Gap of an XYZ ferromagnet at its factorizing field on the ruby lattice 3.4.6.4

Spins ½ sit on the ruby lattice 3.4.6.4 (each site has 2 hexagon bonds and 2 triangle bonds). H sums a term h over the bonds: P + (2/3)Q, where P projects on 2|↑↑⟩ − 3|↓↓⟩ and Q on the singlet. Bound the least nonzero level Δ in the limit of large tori.

All bounds are rounded outwards (lower ones down, upper ones up). The percentage width comes from the printed bounds.

In Pauli matrices, h = 5/12 − (31/78)XX′ + (5/78)YY′ + (1/12)ZZ′ − (5/52)(Z + Z′). The two uniform products of |↑⟩ ± (√6/3)|↓⟩ have zero energy, and overlap by 1/5 per site.

Upper bounds. Call one ground state's spin 0 and the orthogonal spin 1. Then h gives 01 the energy 31/39 and 11 the energy 1/13, with amplitude 5/39 for 01 ↔ 10 and −√6/13 for 01 ↔ 11. Waves of a few flips become orthogonal to both ground states on large tori. One flip spread evenly over all sites costs 4 × 12/13 = 48/13. The normalized uniform waves of one flip, two on hexagon bonds and two on triangle bonds have the matrix [[48/13,−2√6/13,−2√6/13], [−2√6/13,63/13,0], [−2√6/13,0,199/39]], whose lowest level gives Δ ≤ 3.50. The best one-flip Bloch wave found gives Δ ≤ 2.80. Bloch waves of all configurations within 1 move of one flip (18 per cell, 0.05 s) give 2.78, and 99.1% of the best one's weight is on single flips. Allowing up to 4 moves gains nothing in the first 3 digits.

Lower bounds come from H² ≥ γH. In H², products of disjoint bonds are ≥ 0, and adjacent ones obey {h,h′} ≥ −c(h + h′), with c set by the worse parity sector of three spins:
on ↓↑↑, ↑↓↑, ↑↑↓, ↓↓↓: h + h′ = [[25,−13,0,−18], [−13,26,−13,0], [0,−13,25,−18], [−18,0,−18,54]]/39, {h,h′} = [[312,−325,493,−720], [−325,338,−325,468], [493,−325,312,−720], [−720,468,−720,1458]]/1521, c = 181/975
Also (2/3)h ≤ h² ≤ h. So each bond is left with γ = 2/3 − 6 × 181/975 ≈ −0.45, which proves nothing.

Knabe's argument squares the star of bonds at each site, which counts each adjacent pair once and each h² twice. The star of 4 has gap ≥ 0.74 (a root of 1521x⁴ − 12090x³ + 32770x² − 35140x + 12504). Then each bond is left with γ = 0.74 + 0.74 − 1, and Δ ≥ 12/25.
The triangles of bonds have gap 17/13. Square each instead, correct the count of h², and pay c for the adjacent pairs left over. Then the weakest bonds, the hexagon ones, are left with γ = 2/3 − 6 × 181/975 ≈ −0.45, which proves nothing.

A semidefinite program instead splits H² − γH, sharing out its nearby products and each P and Q among clusters so that every cluster's operator is ≥ 0:
clusters added | shapes so far | unknown weights | Δ ≥ | seconds
three connected sites | 4 | 12 | 0.0490 | 0.03
a site with its neighbours and all their mutual bonds | 5 | 24 | 0.683 | 0.06
loops of 3, 4 and 6 sites | 7 | 36 | 1.63 | 0.1
all connected sets of 4 | 16 | 113 | 1.63 | 0.2
all connected sets of 5 | 42 | 484 | 1.75 | 1
Without the products of disjoint bonds, the last row would give 0.682.

So 1.75 ≤ Δ ≤ 2.78, a width of 37% of the upper bound.